Concavity in a coupling for the quantum dimer model on a graph of eight sites and 21 bonds

The bonds ⟨ij⟩ are 1–2, 1–3, 1–4, 2–3, 2–4, 2–5, 2–6, 2–7, 3–4, 3–6, 3–7, 3–8, 4–5, 4–7, 4–8, 5–6, 5–7, 5–8, 6–7, 6–8, 7–8. The states are the coverings of all sites by disjoint bonds. Each way of re-pairing two dimers has amplitude −t, and adds v to the energy of the covering that allows it. Bound the lowest eigenvalue E(v) over the whole range given, and at its midpoint the ground-state mean O of dH/dv, which is the number of possible re-pairings.
  (a) t = 1; −4 ≤ v ≤ −2
  (b) t = 3; −2 ≤ v ≤ 0
  (c) t = 1; −4 ≤ v ≤ 0

Bounds are rounded outwards (lower ones down, upper ones up). Percentages come from the rounded numbers as printed.

(a) No off-diagonal element is positive, so by Perron–Frobenius some ground state is nonnegative and has every symmetry. Up to the site permutations (2 3 4)(5 6 8) and (2 3)(5 8), the amplitudes (with their weights) are ψ₁ on [1–2 3–4 5–6 7–8] (3), ψ₂ on [1–2 3–4 5–7 6–8] (6), ψ₃ on [1–2 3–6 4–5 7–8] (3), ψ₄ on [1–2 3–6 4–7 5–8] (6), ψ₅ on [1–2 3–6 4–8 5–7] (6), ψ₆ on [1–2 3–7 4–8 5–6] (6). The weight w counts the configurations that share an amplitude. H is symmetric for the squared norm Σ wψ², and ⟨H⟩ = Σ wψ(Hψ)/Σ wψ². On the amplitudes, H acts as
  (Hψ)₁ = 7vψ₁ − 4ψ₂ − ψ₃ − 2ψ₆
  (Hψ)₂ = −2ψ₁ + (−2 + 6v)ψ₂ − ψ₄ − ψ₅
  (Hψ)₃ = −ψ₁ + 7vψ₃ − 2ψ₄ − 4ψ₅
  (Hψ)₄ = −ψ₂ − ψ₃ + (−1 + 6v)ψ₄ − ψ₅ − 2ψ₆
  (Hψ)₅ = −ψ₂ − 2ψ₃ − ψ₄ + 5vψ₅ − ψ₆
  (Hψ)₆ = −ψ₁ − 2ψ₄ − ψ₅ + (−1 + 5v)ψ₆

For any positive ψ, the lowest level is a weighted average of the entry-by-entry ratios Hψ/ψ, as the overlap of ψ with that nonnegative ground state shows. So the least ratio is a lower bound (Barta). Barta's bound at the two ends:
  at v = −4, ψ = (38, 19, 31, 12, 9, 7) gives Hψ = (−1185, −591, −966, −373, −280, −218) and E ≥ −1185/38 ≥ −31.19
  at v = −2, ψ = (60, 41, 51, 30, 24, 20) gives Hψ = (−1095, −748, −930, −546, −433, −364) and E ≥ −73/4 = −18.25
A minimum of linear functions is concave, so in between E lies above the chord through these bounds: E ≥ −5.31 + 6.47v.

The trial state (14, 8, 11, 5, 4, 3) gives
  E ≤ [−2058 − 2544 − 1320 − 1020 − 912 − 558 + (4116 + 2304 + 2541 + 900 + 480 + 270)v]/(588 + 384 + 363 + 150 + 96 + 54) = (−8412 + 10611v)/1635,
so −24.720 ≤ E(−3) ≤ −24.61. The midpoint's ground state is a trial state at both ends, so E(midpoint ± s) ≤ E(midpoint) ± sO. Thus (−18.25 + 24.61) ≤ O ≤ (−24.61 + 31.19), or 6.360 ≤ O ≤ 6.580. Numerically (uncertified) E(−3) ≈ −24.619 and O ≈ 6.470, so the range is 3.4% of |O|.

(b) Now
  (Hψ)₁ = 7vψ₁ − 12ψ₂ − 3ψ₃ − 6ψ₆
  (Hψ)₂ = −6ψ₁ + (−6 + 6v)ψ₂ − 3ψ₄ − 3ψ₅
  (Hψ)₃ = −3ψ₁ + 7vψ₃ − 6ψ₄ − 12ψ₅
  (Hψ)₄ = −3ψ₂ − 3ψ₃ + (−3 + 6v)ψ₄ − 3ψ₅ − 6ψ₆
  (Hψ)₅ = −3ψ₂ − 6ψ₃ − 3ψ₄ + 5vψ₅ − 3ψ₆
  (Hψ)₆ = −3ψ₁ − 6ψ₄ − 3ψ₅ + (−3 + 5v)ψ₆

Barta's bound at the two ends:
  at v = −2, ψ = (59, 49, 52, 40, 34, 31) gives Hψ = (−1756, −1458, −1553, −1191, −1012, −922) and E ≥ −1553/52 ≥ −29.87
  at v = 0, ψ = (50, 45, 47, 40, 36, 34) gives Hψ = (−885, −798, −822, −708, −639, −600) and E ≥ −71/4 = −17.75
The chord gives E ≥ −17.75 + 6.06v.

The trial state (15, 13, 14, 11, 10, 9) gives
  E ≤ [−11340 − 18018 − 9702 − 13068 − 10980 − 9072 + (4725 + 6084 + 4116 + 4356 + 3000 + 2430)v]/(675 + 1014 + 588 + 726 + 600 + 486) = (−72180 + 24711v)/4089,
so −23.810 ≤ E(−1) ≤ −23.69. The ends then give (−17.75 + 23.69) ≤ O ≤ (−23.69 + 29.87), or 5.940 ≤ O ≤ 6.180. Numerically E(−1) ≈ −23.699 and O ≈ 6.048, so the range is 4.0% of |O|.

(c) Now
  (Hψ)₁ = 7vψ₁ − 4ψ₂ − ψ₃ − 2ψ₆
  (Hψ)₂ = −2ψ₁ + (−2 + 6v)ψ₂ − ψ₄ − ψ₅
  (Hψ)₃ = −ψ₁ + 7vψ₃ − 2ψ₄ − 4ψ₅
  (Hψ)₄ = −ψ₂ − ψ₃ + (−1 + 6v)ψ₄ − ψ₅ − 2ψ₆
  (Hψ)₅ = −ψ₂ − 2ψ₃ − ψ₄ + 5vψ₅ − ψ₆
  (Hψ)₆ = −ψ₁ − 2ψ₄ − ψ₅ + (−1 + 5v)ψ₆

Barta's bound at the two ends:
  at v = −4, ψ = (38, 19, 31, 12, 9, 7) gives Hψ = (−1185, −591, −966, −373, −280, −218) and E ≥ −1185/38 ≥ −31.19
  at v = 0, ψ = (50, 45, 47, 40, 36, 34) gives Hψ = (−295, −266, −274, −236, −213, −200) and E ≥ −71/12 ≥ −5.92
The chord gives E ≥ −5.92 + 6.3175v.

The trial state (13, 9, 11, 6, 5, 4) gives
  E ≤ [−2145 − 2970 − 1485 − 1404 − 1230 − 816 + (3549 + 2916 + 2541 + 1296 + 750 + 480)v]/(507 + 486 + 363 + 216 + 150 + 96) = (−10050 + 11532v)/1818,
so −18.555 ≤ E(−2) ≤ −18.21. The ends then give (−5.92 + 18.21)/2 ≤ O ≤ (−18.21 + 31.19)/2, or 6.145 ≤ O ≤ 6.490. Numerically E(−2) ≈ −18.218 and O ≈ 6.327, so the range is 5.5% of |O|.